Raising a lower bound a few operators at a time: 3 electrons in 3 orbitals of the ketenyl radical with its C2–C1–H angle at 180°

The ketenyl radical (C₂HO, SMILES [CH]=C=O, with its heavy atoms numbered from the left), with its C2–C1–H angle set to 180°. Bond lengths in Å: C1–C2 1.25; C2–O 1.18. We keep 3 electrons in 3 atom-centred combinations of ROHF/cc-pVDZ orbitals of the doublet, and freeze the other 18. They are 1 = p(C1), 2 = p(C2), 3 = p(O).

Let a_p and b_p remove an up and a down electron from orbital p, and E_pq = a_p†a_q + b_p†b_q. Then H = Σ h_pq E_pq + ½ Σ (pq|rs) (E_pq E_rs − δ_qr E_ps) is defined by these rounded integrals, with h_pq = h_qp and (pq|rs) = (qp|rs) = (rs|pq). Any others are set to zero. That can drop small repulsion integrals. With that and the rounding, this H is only a model of the active space. Energies are in millihartree.
h11 = −844, h22 = −1136, h33 = −1398, h12 = −160, h13 = 35, h23 = −182
(11|11) = 604, (11|22) = 354, (11|33) = 213, (22|22) = 666, (22|33) = 389, (33|33) = 813
(12|12) = 7, (23|23) = 7
(11|12) = −3, (11|13) = 9, (11|23) = −11, (22|12) = −9, (22|13) = −4, (22|23) = −6, (33|12) = −14, (33|13) = 12, (33|23) = −6
(12|23) = −2

E₀ is the lowest energy of this finite-basis H for 3 electrons with total spin 1/2. ⟨H⟩ is linear in the moments γ_pq = ⟨E_pq⟩ and Γ(pq|rs) = ⟨E_pq E_rs⟩ − δ_qr γ_ps, the spin-free one- and two-electron reduced density matrices (RDMs). As H is real, we can take the state to be real, with γ_pq = γ_qp and Γ(pq|rs) = Γ(rs|pq) = Γ(qp|sr). Minimizing ⟨H⟩ over all values of the moments that meet a chosen set of necessary conditions is a semidefinite program, and gives a lower bound (the variational 2-RDM method, or bootstrap).

Our operators are the excitations E_pq, the triplet excitations M_pq = √6 b_p†a_q, the singlet pairs S_pq = b_q a_p + b_p a_q, the triplet pairs T_pq = √6 a_q a_p, the hole pairs S† and T†, and c_p = √2 a_p and c†. The square roots only clear fractions. Averaging a state over all directions of its spin leaves γ and Γ unchanged, so we always do so, for trial states too. Then γ and Γ determine the averages of our operators' products. Normal ordering gives
⟨E_pq†E_rs⟩ = δ_pr γ_qs + Γ(qp|rs)
⟨M_pq†M_rs⟩ = 3δ_pr γ_qs − Γ(qp|rs) − 2Γ(qs|rp)
⟨S_pq†S_rs⟩ = Γ(pr|qs) + Γ(ps|qr)
⟨T_pq†T_rs⟩ = Γ(pr|qs) − Γ(ps|qr)
⟨c_p†c_q⟩ = γ_pq
For holes, add 2δ_pq w_rs + 2δ_rs w_pq − δ_ps w_rq − δ_rq w_ps to each Γ(pq|rs), where w = δ − γ.

The N-representability conditions that we impose are:
- Sum rules, two for the number of electrons and one for the total spin: R = Σ γ_pp − 3, R_pq = Σ_r Γ(pq|rr) − 2γ_pq and V = Σ Γ(pq|qp) are zero.
- Box bounds: 0 ≤ γ_pp ≤ 2, 0 ≤ Γ(pp|qq) ≤ 4, and any other γ is within ±1 and Γ within ±2.
- ⟨A†A⟩ ≥ 0 for each single operator A above.
- The square O†O has ⟨O†O⟩ ≥ 0 for every real combination O of the operators in a chosen basis, so that their moment matrix ⟨A†B⟩ is positive semidefinite. It has a block for each type of operator, and the constant 1 counts as type E. Complete blocks give the P (S, T), Q (S†, T†) and G (E, M) conditions.

This H is small enough to diagonalize, so we do that first. To make a trial state, we take the main kets of the exact lowest state, and optimize and round their amplitudes. This trial state, which we don't normalize, gives an upper bound. In its kets, pq creates the singlet pair a_p†b_q† + a_q†b_p†, pp creates a_p†b_p†, and a lone p creates a_p†.
ψ = 50|33 1⟩ + 34|23 1⟩ + 33|33 2⟩ − 30|22 3⟩ + 16|22 1⟩ − 14|12 3⟩ − 11|11 3⟩ − 3|11 2⟩
Its energy is U ≈ −2841.720, and its correlation energy, counted from the determinant of its most occupied natural orbitals, is 23. The orbitals hold 0.78, 0.83 and 1.39 electrons. By the gap we mean U minus the lower bound, and by a gain or loss a rise or fall of the lower bound. We also solve with complete blocks beforehand, and use that bound and E₀ to judge our progress and decide when to stop.

We start with an empty basis. The bound is then −3451.

At each step we look for single operators or small groups that would rule out the current minimizer, and shortlist them, mainly by cheap estimates that use ψ. We try each candidate by solving again, and keep the one that raises the bound most per operator. Those that we show or work through are picked afterwards: the winner, and a sample that favours large gains and violations. Choices are made before rounding, and ties or very near ties are broken arbitrarily. Gains, losses and computed bounds follow from the rounded gaps, so a very small gain or loss shows as zero. Moments, matrix entries, weights and other diagnostics are each rounded from unrounded values, so they can disagree in the last digits, or show as zero when small. Numbers are computed in floating point unless they are called proved. Proved bounds are rounded outwards, and the windows between them come from the printed numbers, as do percentages. By the minimizer we mean the optimal moments, taken near their analytic centre if they aren't unique.

The dual solution is a certificate: it writes ⟨H⟩ as the bound plus nonnegative terms, such as weighted squares. A term's slack is its value in ψ, so the slacks add up to the gap and show where the bound, or ψ, falls short. In a tight certificate, an operator's square can therefore have a large weight only if the operator nearly annihilates ψ. A certificate's split into squares isn't unique, so squares that we quote in different places can come from different splits.

Step 1. The gap is 609. We try 22 candidates, and show 9.
Terms with most slack, taking at most one from each block: 342(1 − γ12) has 172; 388(1 − γ23) has 95.
(a) The minimizer has Γ(11|12) = −2 (0.09 in ψ; coefficient −6 in ⟨H⟩, counting every term with this moment) and Γ(11|13) = −2 (0.07 in ψ; coefficient 18 in ⟨H⟩). For A = M11, B = M12 and C = M31,
⟨A†A⟩ = 3γ11 − 3Γ(11|11) = 3
⟨A†B⟩ = 3γ12 − 3Γ(11|12) = 9, ⟨B†B⟩ = 3γ22 − 2Γ(11|22) − Γ(12|21) = 1.5
⟨A†C⟩ = −3Γ(11|13) = 6, ⟨B†C⟩ = −3Γ(12|13) = 0, ⟨C†C⟩ = 3γ11 − 2Γ(11|33) − Γ(13|31) = 0
So O = A − 0.9B − 0.7C has ⟨O†O⟩ = −20, against 1.9 in ψ.
Adding M11, M12 and M31 would constrain γ12, Γ(11|13) and Γ(11|12), whose box-bound terms have slack 172 + 31 + 11 = 214. They gain 70.
(b) The minimizer has γ13 = −1 (−0.06 in ψ; coefficient 70 in ⟨H⟩), γ12 = 1 (0.50 in ψ; coefficient −320 in ⟨H⟩), γ11 = 1, γ22 = 1, γ23 = 1 and γ33 = 1. For O = c1 − c2 + c3,
⟨O†O⟩ = γ11 + γ22 + γ33 − 2γ12 + 2γ13 − 2γ23 = 1.00 + 1.00 + 1.00 − 2.00 − 2.00 − 2.00 = −3.00, against 0.37 in ψ.
Adding c1, c2 and c3 would constrain γ12, γ23 and γ13, whose box-bound terms have slack 172 + 95 + 72 = 339. They gain 212.
(c) The minimizer has Γ(11|12) = −2 (0.09 in ψ; coefficient −6 in ⟨H⟩), Γ(11|11) = 0, Γ(11|22) = 1 and Γ(12|21) = −0.5. For O = M12 − 0.9 M11,
⟨O†O⟩ = [3γ22 − 2Γ(11|22) − Γ(12|21)] + 0.81[3γ11 − 3Γ(11|11)] − 1.8[3γ12 − 3Γ(11|12)] = 1.50 + 2.43 − 16.20 = −12.27, against 1.1 in ψ.
Adding M11 and M12 would constrain γ12 and Γ(11|12), whose box-bound terms have slack 172 + 11 = 183. They gain 26.
Gains from other candidates: E12, E21 and E22 → 34; E31 and E33 → 50; M21 and M23 → 54; S13 and S33 → 49; S11† and S12† → 35; S11†, S12† and S23† → 58.
We keep c1, c2 and c3. To see why c2 and c3 go together, note that c2|23 1⟩ = c3|33 1⟩. These kets have amplitudes 34 and 50 in ψ, so they cancel in c2 − 0.68 c3. Its square averages to 0.44 in ψ, against 0.83 for c2 alone. The new certificate has c3 in the square of c2 − 0.57 c1 − 0.43 c3, with weight 235, and its cross terms with c3 supply −200 of the coefficient −364 of γ23 in ⟨H⟩.

In tables, O combines the new operators, and perhaps some already in the basis, so that its square has a negative average at the minimizer.

Step 2. The gap is 397. We try 22 candidates, and show 9.
The off-diagonal moments that lower the minimizer's energy most, relative to ψ, are γ12 = 1 (0.50 in ψ; coefficient −320 in ⟨H⟩), γ23 = 1 (0.75 in ψ; coefficient −364 in ⟨H⟩) and Γ(13|33) = −2 (−0.01 in ψ; coefficient 24 in ⟨H⟩).
The minimizer has Γ(13|33) = −2 (−0.01 in ψ; coefficient 24 in ⟨H⟩) and γ13 = 1 (−0.06 in ψ; coefficient 70 in ⟨H⟩). For A = M31, B = M33 and C = M22,
⟨A†A⟩ = 3γ11 − 2Γ(11|33) − Γ(13|31) = 0
⟨A†B⟩ = 3γ13 − 3Γ(13|33) = 9, ⟨B†B⟩ = 3γ33 − 3Γ(33|33) = 3
⟨A†C⟩ = −2Γ(12|23) − Γ(13|22) = −6, ⟨B†C⟩ = −Γ(22|33) − 2Γ(23|32) = 0, ⟨C†C⟩ = 3γ22 − 3Γ(22|22) = 3
So O = A − 0.7B + 0.5C has ⟨O†O⟩ = −16, against 2.6 in ψ.
Adding M22, M31 and M33 would constrain Γ(13|22), Γ(13|33), Γ(12|23) and γ13, whose box-bound terms have slack 61 + 8 + 6 + 6 = 81. They gain 28.
Other candidates:
add | O | ⟨O†O⟩ | in ψ | gain
E21, E22 | E21 − 0.9 E22 | −4.1 | 0.37 | 24
E21, E23, E32 | E21 − E23 − 0.9 E32 | −12 | 2.4 | 27
M11, M12 | M12 − 0.9 M11 | −12 | 1.1 | 26
M31, M33 | M31 − 0.8 M33 | −12 | 2.2 | 17
S11†, S12† | S11† + S12† | −11 | 0.2 | 35
S11†, S12†, S13† | S11† + 0.9 S12† − 0.4 S13† | −12 | 0.2 | 40
S22†, S33† | S22† + S33† | −8.0 | 2.1 | 14
c1†, c2†, c3† | c1† + c2† + c3† | −3.0 | 0.62 | 111
We keep c1†, c2† and c3†. The new certificate has c1† in the square of c2† + 0.74 c3† + 0.68 c1†, with weight 78, and its cross terms with c1† supply −106 of the coefficient −320 of γ12 in ⟨H⟩.

Step 3. The gap is 285.9. We try 22 candidates, and show 10.
Slack in each block or other part of the certificate, leaving out any that rounds to zero: box bounds 182, single operators 60, c 17, c† 27.
Terms with most slack: 26(2 − Γ(13|22)) has 57; the square of c2† + 0.74 c3† + 0.68 c1† with weight 78 has 27; 12(2 + Γ(11|12)) has 25.
(a) The minimizer has Γ(11|12) = −2 (0.09 in ψ; coefficient −6 in ⟨H⟩) and Γ(12|12) = −2 (0.08 in ψ; coefficient 7 in ⟨H⟩). For A = S11†, B = S12† and C = S22†,
⟨A†A⟩ = 4 − 4γ11 + 2Γ(11|11) = 0
⟨A†B⟩ = −2γ12 + 2Γ(11|12) = −5.35, ⟨B†B⟩ = 2 − γ11 − γ22 + Γ(11|22) + Γ(12|21) = 0.5
⟨A†C⟩ = 2Γ(12|12) = −4, ⟨B†C⟩ = −2γ12 + 2Γ(12|22) = 1.35, ⟨C†C⟩ = 4 − 4γ22 + 2Γ(22|22) = 0
So O = A + 0.7B + 0.5C has ⟨O†O⟩ = −10, against 0.3 in ψ.
Adding S11†, S12† and S22† would constrain Γ(11|12) and Γ(12|12), whose box-bound terms have slack 25 + 15 = 40. They gain 64.2.
(b) The minimizer has Γ(11|12) = −2 (0.09 in ψ; coefficient −6 in ⟨H⟩), γ11 = 1, γ12 = 0.68, γ22 = 1, Γ(11|11) = 0, Γ(11|22) = 1 and Γ(12|21) = −0.5. For O = M12 − 0.9 M11,
⟨O†O⟩ = [3γ22 − 2Γ(11|22) − Γ(12|21)] + 0.81[3γ11 − 3Γ(11|11)] − 1.8[3γ12 − 3Γ(11|12)] = 1.50 + 2.43 − 14.47 = −10.54, against 1.1 in ψ.
Adding M11 and M12 would constrain Γ(11|12), whose box-bound term has slack 25. They gain 22.3.
(c) The minimizer has Γ(23|23) = −2 (0.19 in ψ; coefficient 7 in ⟨H⟩), Γ(22|22) = 0 and Γ(33|33) = 0. For O = S22 + S33,
⟨O†O⟩ = 2Γ(22|22) + 2Γ(33|33) + 4Γ(23|23) = 0.00 + 0.00 − 8.00 = −8.00, against 3.0 in ψ.
Adding S22 and S33 would constrain Γ(23|23), whose box-bound term has slack 15. They gain 14.0.
Gains from other candidates: E21, E23 and E32 → 23.0; M21 and M23 → 22.5; S11 and S12 → 24.0; S12 and S23 → 14.0; S11† and S12† → 31.6; S11†, S12† and S23† → 45.8; S12† and S23† → 14.0.
We keep S11†, S12† and S22†. The new certificate has S22† in the square of S22† + 0.12 S12† + 0.09 S11†, with weight 20, and its cross terms with S22† supply all of the coefficient 7 of Γ(12|12) in ⟨H⟩.

Step 4. The gap is 221.7. We try 22 candidates.
Off the diagonal, the energy is lowered most by γ12 = 0.66 (0.50 in ψ; coefficient −320 in ⟨H⟩), Γ(13|33) = −2 (−0.01 in ψ; coefficient 24 in ⟨H⟩), Γ(11|23) = 2 (0.64 in ψ; coefficient −22 in ⟨H⟩) and Γ(13|22) = 2 (−0.18 in ψ; coefficient −8 in ⟨H⟩).
As a check, we then solve for each operator not yet in block S†, with these gains: S13† → 7.9; S23† → 14.7; S33† → 14.0.
The best of these is also the best of our candidates. We keep S23†, which puts a singlet pair into p(C2) and p(O). The new certificate has S23† in the square of S23† − 0.64 S12†, with weight 3.1, and its cross terms with S23† supply all of the coefficient −4 of Γ(12|23) in ⟨H⟩.

Step 5. The gap is 207.0. We try 22 candidates, and show 11.
(a) The minimizer has Γ(13|33) = −2 (−0.01 in ψ; coefficient 24 in ⟨H⟩), γ11 = 0.99, γ13 = 0.00, γ33 = 1.02, Γ(11|33) = 0.99, Γ(13|13) = 0, Γ(13|31) = 0.98 and Γ(33|33) = 0.03. For O = M33 − 0.8 M13 − 0.8 M31,
⟨O†O⟩ = [3γ33 − 3Γ(33|33)] + 0.64[3γ33 − 2Γ(11|33) − Γ(13|31)] + 0.64[3γ11 − 2Γ(11|33) − Γ(13|31)] + 4.8Γ(13|33) − 1.6[3γ13 − 3Γ(13|33)] − 3.84Γ(13|13) = 2.97 + 0.06 + 0.01 − 9.60 − 9.60 + 0.00 = −16.16, against 4.3 in ψ.
Adding M13, M31 and M33 would constrain Γ(13|33), whose box-bound term has slack 12. They gain 11.3.
(b) The minimizer has Γ(12|32) = 2 (0.20 in ψ; coefficient −4 in ⟨H⟩), γ22 = 1.00 and Γ(22|22) = 0. For O = S22† − 0.8 S13†,
⟨O†O⟩ = [4 − 4γ22 + 2Γ(22|22)] + 0.64[2 − γ11 − γ33 + Γ(11|33) + Γ(13|31)] − 3.2Γ(12|32) = 0.00 + 1.25 − 6.40 = −5.15, against 0.72 in ψ.
Adding S13† would constrain Γ(11|23) and Γ(12|32), whose box-bound terms have slack 14 + 7 = 21. It gains 7.9.
(c) The minimizer has Γ(23|23) = −2 (0.19 in ψ; coefficient 7 in ⟨H⟩). For A = S22† and B = S33†,
⟨A†A⟩ = 4 − 4γ22 + 2Γ(22|22) = 0.01
⟨A†B⟩ = 2Γ(23|23) = −4, ⟨B†B⟩ = 4 − 4γ33 + 2Γ(33|33) = 0
So O = A + B has ⟨O†O⟩ = −8.0, against 2.1 in ψ.
Adding S33† would constrain Γ(23|23), whose box-bound term has slack 15. It gains 33.7.
Gains from other candidates: E11 and E23 → 12.2; E11, E23 and E32 → 26.8; M21 and M31 → 8.2; M23 and M32 → 9.9; S22 and S33 → 14.0; S23 and S33 → 11.2; T12 and T23 → 22.2; T12† and T23† → 22.2.
We keep S33†, which puts a singlet pair into p(O).

Step 6. The gap is 173.3. We try 22 candidates, and show 7.
(a) The minimizer has Γ(13|33) = −2 (−0.01 in ψ; coefficient 24 in ⟨H⟩), γ11 = 0.99, γ13 = 0.00, γ33 = 1.02, Γ(11|33) = 0.99, Γ(13|13) = 0.00, Γ(13|31) = 0.98 and Γ(33|33) = 0.04. For O = M33 − 0.8 M13 − 0.8 M31,
⟨O†O⟩ = [3γ33 − 3Γ(33|33)] + 0.64[3γ33 − 2Γ(11|33) − Γ(13|31)] + 0.64[3γ11 − 2Γ(11|33) − Γ(13|31)] + 4.8Γ(13|33) − 1.6[3γ13 − 3Γ(13|33)] − 3.84Γ(13|13) = 2.94 + 0.06 + 0.01 − 9.60 − 9.60 + 0.00 = −16.19, against 4.3 in ψ.
Adding M13, M31 and M33 would constrain Γ(13|33), whose box-bound term has slack 12. They gain 11.5.
(b) For O = S33† + 0.8 S13†,
⟨O†O⟩ = [4 − 4γ33 + 2Γ(33|33)] + 0.64[2 − γ11 − γ33 + Γ(11|33) + Γ(13|31)] + 1.6[2Γ(13|33) − 2γ13] = 0.00 + 1.25 − 6.40 = −5.15, against 0.40 in ψ.
Adding S13† would constrain Γ(13|33) and Γ(12|32), whose box-bound terms have slack 12 + 7 = 19. It gains 57.7.
Gains from other candidates: E13, E22 and E33 → 36.8; E21 and E32 → 6.1; M12, M13 and M33 → 10.7; T12 and T23 → 22.1; T12† and T23† → 22.0.
We keep S13†, which puts a singlet pair into p(C1) and p(O). Note that S13†|22 3⟩ = −0.5 S22†|33 1⟩. These kets have amplitudes −30 and 50 in ψ, so they cancel in S13† − 0.3 S22†. Its square averages to 0.057 in ψ, against 0.18 for S13† alone. The new certificate has S13† in the square of S33† + 0.79 S11† + 0.33 S13† − 0.14 S22†, with weight 21, and its cross terms with S13† supply all of the coefficient −4 of Γ(12|32) in ⟨H⟩.

If a square averages to −v at the minimizer, forcing it up to zero should raise the bound by about kv²/2, where k is its stiffness. A new operator often gains more than that, since it allows other squares too. One extra solve gives the stiffness of every square: 1/k = gᵀ(∇²Φ)⁻¹g, where g is the gradient of that average with respect to the independent moments, and Φ = −μ Σ log det is the interior-point solver's barrier, summed over the blocks and scalar inequalities, at the central path's point with μ = gap/200. These estimates can be a poor guide, so we leave them out at steps where box bounds account for much of the gap, and out of a step's table, or its set of worked examples, if that has an estimate far above the gap.

Step 7. The gap is 115.6. We try 22 candidates, and show 12.
(a) The minimizer has Γ(33|33) = 0.13 (0.84 in ψ), Γ(23|32) = −0.77 (0.13 in ψ; coefficient 7 in ⟨H⟩), Γ(23|33) = 0.75 (0.60 in ψ; coefficient −12 in ⟨H⟩) and Γ(22|33) = 1.06. For O = S23 − S33,
⟨O†O⟩ = [Γ(22|33) + Γ(23|32)] + 2Γ(33|33) − 4Γ(23|33) = 0.29 + 0.26 − 3.00 = −2.45, against 0.32 in ψ.
Adding S23 and S33 would give the enlarged matrix the lowest eigenvalue −1.2, whose eigenvector's square has stiffness 42, which suggests a gain of 30. They gain 23.4.
(b) The minimizer has Γ(12|31) = 1.94 (−0.24 in ψ; coefficient 0 in ⟨H⟩) and Γ(13|31) = 0.94 (−0.69 in ψ; coefficient 0 in ⟨H⟩). For A = T13†, B = T12† and C = T23†,
⟨A†A⟩ = 6 − 3γ11 − 3γ33 + Γ(11|33) − Γ(13|31) = 0
⟨A†B⟩ = −3γ23 + Γ(11|23) − Γ(12|31) = −4.20, ⟨B†B⟩ = 6 − 3γ11 − 3γ22 + Γ(11|22) − Γ(12|21) = 1.35
⟨A†C⟩ = −3γ12 + Γ(12|33) − Γ(13|32) = −2.76, ⟨B†C⟩ = 3γ13 + Γ(12|23) − Γ(13|22) = −0.40, ⟨C†C⟩ = 6 − 3γ22 − 3γ33 + Γ(22|33) − Γ(23|32) = 1.65
So O = A + 0.7B + 0.5C has ⟨O†O⟩ = −7.8, against 0.05 in ψ.
Adding T12†, T13† and T23† would give eigenvalue −4.5 and stiffness 3.1, so we expect 31. They gain 33.0.
(c) The minimizer has γ22 = 1.00, γ23 = 0.76 and γ33 = 1.06. For O = E32 − 0.7 E33,
⟨O†O⟩ = [γ22 + Γ(23|32)] + 0.49[γ33 + Γ(33|33)] − 1.4[γ23 + Γ(23|33)] = 0.23 + 0.58 − 2.11 = −1.30, against 0.16 in ψ.
Adding E32 and E33 would give eigenvalue −0.87 and stiffness 37, so we expect 14. They gain 9.8.
Gains from other candidates: E22 and E23 → 9.5; M11, M23 and M32 → 2.5; M11, M23 and M33 → 8.4; S11 and S12 → 10.9; S22, S23 and S33 → 34.1; T12 and T13 → 3.5; T12, T13 and T23 → 3.5; T12† and T13† → 18.5; T13† and T23† → 9.3.
We keep S23 and S33. Note that S23|23 1⟩ = S33|33 1⟩ and S23|12 3⟩ = −0.5 S33|33 1⟩. In ψ, |23 1⟩, |12 3⟩ and |33 1⟩ have amplitudes 34, −14 and 50, so they cancel in S23 − 0.82 S33. Its square averages to 0.20 in ψ, against 1.0 for S23 alone. The new certificate has S33 in the square of S33 − 0.62 S23, with weight 28.

Step 8. The gap is 92.2. We try 22 candidates, and show 6.
Slack by part: box bounds 13, single operators 13, S 16, S† 24, c 12, c† 14.
Terms with most slack: the square of S33 − 0.62 S23 with weight 28 has 16; the square of S33† + 0.57 S13† + 0.48 S11† − 0.41 S12† + … with weight 11 has 15; the square of c2† + 0.85 c3† + 0.6 c1† with weight 60 has 14.
Off the diagonal, the energy is lowered most by γ12 = 0.68 (0.50 in ψ; coefficient −320 in ⟨H⟩), Γ(11|13) = −0.30 (0.07 in ψ; coefficient 18 in ⟨H⟩), Γ(12|22) = 0.60 (0.22 in ψ; coefficient −18 in ⟨H⟩) and Γ(12|21) = −0.72 (−0.01 in ψ; coefficient 7 in ⟨H⟩).
add | lowest eigenvector of the enlarged matrix | eigenvalue −v | eigenvector's square in ψ | k | kv²/2 | gain
M12, M22, M33 | 0.6 M33 + 0.6 M12 + 0.5 M22 | −2.7 | 0.70 | 5.1 | 19 | 7.5
M13, M23 | 0.8 M23 + 0.6 M13 | −0.91 | 1.6 | 12 | 5.0 | 2.1
S12 | 0.7 S12 + 0.5 S33 − 0.5 S23 | −0.46 | 0.13 | 99 | 10 | 3.8
S12, S22 | 0.8 S22 − 0.6 S12 − 0.1 S23 + … | −1.2 | 0.02 | 18 | 13 | 38.7
S22 | 0.8 S22 − 0.5 S23 + 0.4 S33 | −0.65 | 0.17 | 21 | 4.4 | 10.7
T12†, T13†, T23† | 0.7 T13† + 0.7 T23† + 0.3 T12† | −3.4 | 0.03 | 3.9 | 23 | 31.9
We keep S12 and S22. Note that S12|23 1⟩ = −0.5 S22|22 3⟩ and S12|12 3⟩ = S22|22 3⟩. In ψ, |23 1⟩, |12 3⟩ and |22 3⟩ have amplitudes 34, −14 and −30, so they cancel in S12 − S22. Its square averages to 0.13 in ψ, against 0.48 for S12 alone. The new certificate has S22 in the square of S22 − 0.58 S12 − 0.31 S23 + 0.13 S33, with weight 35.

Step 9. The gap is 53.5. We try 22 candidates, and show 10.
Terms with most slack: the square of S22† + 0.62 S12† − 0.52 S11† − 0.51 S33† + … with weight 15 has 13; the square of c2 − 0.68 c1 − 0.54 c3 with weight 184 has 11; the square of S33 − 0.97 S23 + 0.46 S22 + 0.2 S12 with weight 32 has 9.
(a) The minimizer has Γ(11|12) = 0.49 (0.09 in ψ; coefficient −6 in ⟨H⟩), Γ(11|11) = 0, Γ(11|22) = 0.72 and Γ(12|21) = 0. For O = S11 − 0.7 S12,
⟨O†O⟩ = 2Γ(11|11) + 0.49[Γ(11|22) + Γ(12|21)] − 2.8Γ(11|12) = 0.00 + 0.35 − 1.37 = −1.02, against 0.06 in ψ.
Adding S11 would give eigenvalue −0.78 and stiffness 27, so we expect 8.2. It gains 26.5.
(b) The minimizer has Γ(13|32) = 0.38 (−0.46 in ψ; coefficient 0 in ⟨H⟩) and γ12 = 0.69 (0.50 in ψ; coefficient −320 in ⟨H⟩). For A = T23†, B = T13† and C = T12†,
⟨A†A⟩ = 6 − 3γ22 − 3γ33 + Γ(22|33) − Γ(23|32) = 0
⟨A†B⟩ = −3γ12 + Γ(12|33) − Γ(13|32) = −1.82, ⟨B†B⟩ = 6 − 3γ11 − 3γ33 + Γ(11|33) − Γ(13|31) = 1.69
⟨A†C⟩ = 3γ13 + Γ(12|23) − Γ(13|22) = 0.44, ⟨B†C⟩ = −3γ23 + Γ(11|23) − Γ(12|31) = −1.70, ⟨C†C⟩ = 6 − 3γ11 − 3γ22 + Γ(11|22) − Γ(12|21) = 1.31
So O = A + 0.8B + 0.4C has ⟨O†O⟩ = −2.4, against 0.03 in ψ.
Adding T12†, T13† and T23† would give eigenvalue −1.3 and stiffness 19, so we expect 16. They gain 19.1.
Gains from other candidates: E11 and E12 → 4.3; E11, E12 and E13 → 19.4; M12, M21 and M33 → 0.4; M12, M22 and M33 → 5.2; M21 and M31 → 0.1; S13 → 2.9; T12† and T13† → 0.3; T13† and T23† → 17.1.
We keep S11, which takes a singlet pair from p(C1).

Step 10. The gap is 26.98. We try 22 candidates, and show 6.
Terms with most slack: the square of S13† + 0.8 S33† + 0.61 S23† + 0.53 S22† + … with weight 15 has 9; the square of c2 − 0.7 c1 − 0.66 c3 with weight 109 has 7; the square of E31 with weight 44 has 4.1.
Off the diagonal, the energy is lowered most by γ23 = 0.79 (0.75 in ψ; coefficient −364 in ⟨H⟩), Γ(11|13) = −0.25 (0.07 in ψ; coefficient 18 in ⟨H⟩), γ13 = −0.13 (−0.06 in ψ; coefficient 70 in ⟨H⟩) and Γ(13|33) = −0.14 (−0.01 in ψ; coefficient 24 in ⟨H⟩).
add | eigenvector | −v | in ψ | k | kv²/2 | gain
E12, E13 | 0.8 E13 − 0.7 E12 | −0.48 | 0.24 | 270 | 31 | 4.58
M11, M32 | 0.9 M32 + 0.5 M11 | −0.35 | 0.79 | 130 | 8.0 | 1.90
M21, M31 | 0.7 M31 + 0.7 M21 | −0.47 | 0.11 | 130 | 14 | 3.92
S13 | 0.7 S13 − 0.5 S12 + 0.4 S11 − 0.3 S23 + … | −1.1 | 0.04 | 45 | 27 | 23.76
T12†, T23† | T23† + 0.2 T12† | −0.11 | 0.39 | 160 | 1.0 | 1.32
T13†, T23† | 0.9 T23† + 0.4 T13† | −0.26 | 0.025 | 64 | 2.2 | 4.58
We keep S13, which takes a singlet pair from p(C1) and p(O).

Step 11. The gap is 3.22. We try 3 candidates.
Terms with most slack: the square of S23 − 0.62 S33 − 0.58 S22 − 0.31 S12 + … with weight 58 has 1.3; the square of S12† + 0.92 S13† + 0.54 S11† + 0.34 S22† + … with weight 55 has 1.1.
(a) The minimizer has Γ(23|32) = 0.17 (0.13 in ψ; coefficient 7 in ⟨H⟩) and Γ(12|23) = 0.427 (0.395 in ψ; coefficient −4 in ⟨H⟩). For A = T23† and B = T12†,
⟨A†A⟩ = 6 − 3γ22 − 3γ33 + Γ(22|33) − Γ(23|32) = 0.0942
⟨A†B⟩ = 3γ13 + Γ(12|23) − Γ(13|22) = 0.410, ⟨B†B⟩ = 6 − 3γ11 − 3γ22 + Γ(11|22) − Γ(12|21) = 1.69
So O = A − 0.24B has ⟨O†O⟩ = −0.0053, against 0.023 in ψ.
Adding T12† and T23† would give eigenvalue −0.0050 and stiffness 3600, so we expect 0.05. They gain 0.05.
(b) The minimizer has Γ(23|32) = 0.17 (0.13 in ψ; coefficient 7 in ⟨H⟩) and γ33 = 1.382 (1.390 in ψ). For A = M23, B = M33 and C = M13,
⟨A†A⟩ = 3γ33 − 2Γ(22|33) − Γ(23|32) = 2.144
⟨A†B⟩ = −3Γ(23|33) = −1.811, ⟨B†B⟩ = 3γ33 − 3Γ(33|33) = 1.683
⟨A†C⟩ = −2Γ(12|33) − Γ(13|32) = −0.903, ⟨B†C⟩ = −3Γ(13|33) = 0.071, ⟨C†C⟩ = 3γ33 − 2Γ(11|33) − Γ(13|31) = 2.78
So O = A + B + 0.3C has ⟨O†O⟩ = −0.044, against 0.042 in ψ.
Adding M13, M23 and M33 would give eigenvalue −0.023 and stiffness 2300, so we expect 0.61. They gain 0.54.
Gains from other candidates: T12, T13 and T23 → 0.05.
We keep M13, M23 and M33.

Step 12. The gap is 2.682. We try 10 candidates, and show 4.
Slack by part: M 0.64, S 0.99, S† 1.05.
Off the diagonal, the energy is lowered most by γ12 = 0.502 (0.497 in ψ; coefficient −320 in ⟨H⟩), Γ(12|33) = 0.690 (0.685 in ψ; coefficient −28 in ⟨H⟩), Γ(13|22) = −0.164 (−0.183 in ψ; coefficient −8 in ⟨H⟩) and Γ(12|23) = 0.425 (0.395 in ψ; coefficient −4 in ⟨H⟩).
add | eigenvector | −v | in ψ | k | kv²/2 | gain
M11 | 0.7 M33 + 0.7 M23 + 0.2 M13 − 0.03 M11 | −0.0024 | 0.014 | 130000 | 0.37 | 0.113
M12 | 0.7 M33 + 0.7 M23 + 0.2 M13 − 0.05 M12 | −0.0027 | 0.014 | 110000 | 0.40 | 0.126
M12, M22, M32 | 0.5 M23 − 0.5 M32 + 0.5 M33 − 0.4 M22 + … | −0.0086 | 0.014 | 52000 | 1.9 | 0.845
M21 | 0.7 M33 + 0.7 M23 + 0.2 M13 + 0.03 M21 | −0.0010 | 0.016 | 75000 | 0.038 | 0.041
We keep M12, M22 and M32. Note that M22|23 1⟩ = M23|33 1⟩. These kets have amplitudes 34 and 50 in ψ, so they cancel in M22 − 0.68 M23. Its square averages to 0.74 in ψ, against 1.7 for M22 alone. The new certificate has M22 in the square of M23 − 0.92 M32 + 0.9 M33 − 0.66 M22 + …, with weight 32, and its cross terms with M22 supply −127 of the coefficient −364 of γ23 in ⟨H⟩.

Step 13. The gap is 1.837. We try 4 candidates, and show 3.
add | eigenvector | −v | in ψ | k | kv²/2 | gain
M21 | 0.6 M23 − 0.5 M22 − 0.4 M32 + 0.2 M21 + … | −0.0030 | 0.012 | 43000 | 0.19 | 0.256
M21, M31 | 0.6 M32 + 0.5 M22 − 0.4 M23 − 0.3 M31 + … | −0.0093 | 0.0064 | 24000 | 1.0 | 0.826
M31 | 0.7 M32 − 0.4 M33 − 0.3 M23 − 0.2 M31 + … | −0.0043 | 0.0091 | 28000 | 0.26 | 0.363
We keep M21 and M31. The operator M21 + 1.4 M31 puts an electron into the bonding combination of p(C2) and p(O), φ2 + 1.4φ3 (where φ_p is orbital p), which already holds 1.91 electrons. So its square averages to only 0.30 in ψ, against 1.4 for M21 alone. The new certificate has M21 in the square of M32 − 0.88 M23 − 0.74 M33 + 0.72 M22 − 0.38 M31 − 0.31 M21 + …, with weight 43, and its cross terms with M21 supply −58 of the coefficient −320 of γ12 in ⟨H⟩.

With 26 operators added, the bound is −2842.731 and the gap is 1.011. We stop here, because little is left to gain in this way.

To judge what completing one block would gain, we can add up kv²/2 over the negative eigenvectors that it would have at the last minimizer:
block | lowest eigenvalue | Σ kv²/2 | gain
E | 0 | 0 | 0.000
M | −0.00034 | 0.019 | 0.030
T | 0.0044 | 0 | 0.000
T† | 0.019 | 0 | 0.000
Completing every block, which gives all of P, Q and G, would leave a gap of 0.979. Adding the T1 and T2 conditions as well, ⟨O†O + OO†⟩ ≥ 0 for every cubic O, would leave 0.028.

A cheaper search takes the candidate with the highest score per operator at each step, without trying the others. Let −v be the lowest eigenvalue that the candidate's block would have at the minimizer, and s the average in ψ of that eigenvector's square. To offset the factors √6, we divide the violations in blocks M, T and T† by 3 before comparing them. From the same start, each score picks up to 14 operators, and stops sooner if it finds no candidate that fits. These are its picks, and the gap after each:
By the violation v: S11† and S12† → 574; S22† → 541; S23† → 519; S33† → 487; S13† → 437; E11, E12 and E13 → 266.3; S22 and S23 → 150.0; S33 → 50.5; S11 → 45.7; S12 → 11.43.
By the relative violation v/(v + s): S11† and S12† → 574; S22† → 541; S23† → 519; S33† → 487; S13† → 437; T12† and T13† → 367; T23† → 134.4; T13 and T23 → 119.0; T12 → 74.2; S11 and S12 → 23.45.
By their product v²/(v + s): S11† and S12† → 574; S22† → 541; S23† → 519; S33† → 487; S13† → 437; E11, E12 and E13 → 266.3; S22, S23 and S33 → 50.5; S11 → 45.7; S12 → 11.43.
The search above left 92.2 after 14 operators.

For a proof in whole numbers, we take the conditions that we chose, and leave out operators or split blocks wherever that loses little. We then search for whole numbers near their sum-of-squares certificate for 20⟨H⟩, by lattice reduction and simulated annealing, having found nothing good enough for 10⟨H⟩. Each Gram matrix Z below is given by its lower triangle. It is positive semidefinite, since in Gaussian elimination every pivot is positive, and so Σ Z_AB ⟨A†B⟩ ≥ 0.

M32: 850
M23: −734 663
M33: −615 548 461
M22: 612 −545 −445 459
M31: −324 280 234 −234 124
M21: −262 240 192 −203 101 93
M12: 268 −234 −195 195 −102 −84 85
M13: −252 225 188 −184 96 80 −80 77
Pivots: 850, 29, 6.2, 0.21, 0.43, 0.14, 0.09, 0.06

S11: 2296
S22: −297 929
S13: 11 −764 717
S23: 126 166 −304 478
S33: 24 −352 408 −392 376
S12: −594 −248 313 −242 228 329
Pivots: 2296, 891, 64, 89, 0.10, 0.16

S33†: 2948
S12†: −186 817
S11†: 120 752 754
S22†: −714 334 206 328
S13†: −98 −292 −364 0 312
S23†: 331 −126 −159 −26 199 223
Pivots: 2948, 805, 33, 8.3, 2.2, 0.04

Sum rules: −12678 R + 354 R11 − 752 R12 + 1772 R13 + 5936 R22 − 398 R23 + 3279 R33 − 414 V
Subtract the averages of all these from 20⟨H⟩. For example, these coefficients of 20⟨H⟩ split as follows:
γ12: −6400 = −3162 (M) − 4742 (S†) + 1504 (sum rules)
γ13: 1400 = 2844 (M) + 2100 (S†) − 3544 (sum rules)
γ23: −7280 = −7440 (M) − 636 (S†) + 796 (sum rules)
Γ(11|23): −440 = −84 (M) + 626 (S) − 584 (S†) − 398 (sum rules)
Γ(12|22): −360 = 48 (M) − 992 (S) + 1336 (S†) − 752 (sum rules)
Γ(12|23): −80 = 656 (M) − 484 (S) − 252 (S†)
Γ(12|33): −560 = 402 (M) − 608 (S) + 398 (S†) − 752 (sum rules)
Γ(13|22): −160 = −1196 (M) − 484 (S) − 252 (S†) + 1772 (sum rules)
Γ(22|23): −240 = −402 (M) + 664 (S) − 104 (S†) − 398 (sum rules)
Γ(23|33): −240 = 402 (M) − 1568 (S) + 1324 (S†) − 398 (sum rules)
The remainder is −56858 + Γ(22|22), which by the box bounds is at least −56858.
So E₀ ≥ −56858/20. The computed bound was −2842.731, so this shorter proof gives up 0.169.

With the trial state, we have proved −2842.900 ≤ E₀ ≤ −2841.720, a window of 1.180, or 5.1% of ψ's correlation energy. Our earlier diagonalization gave E₀ ≈ −2841.748, so the lower bound is off by 1.152 and the upper by 0.028.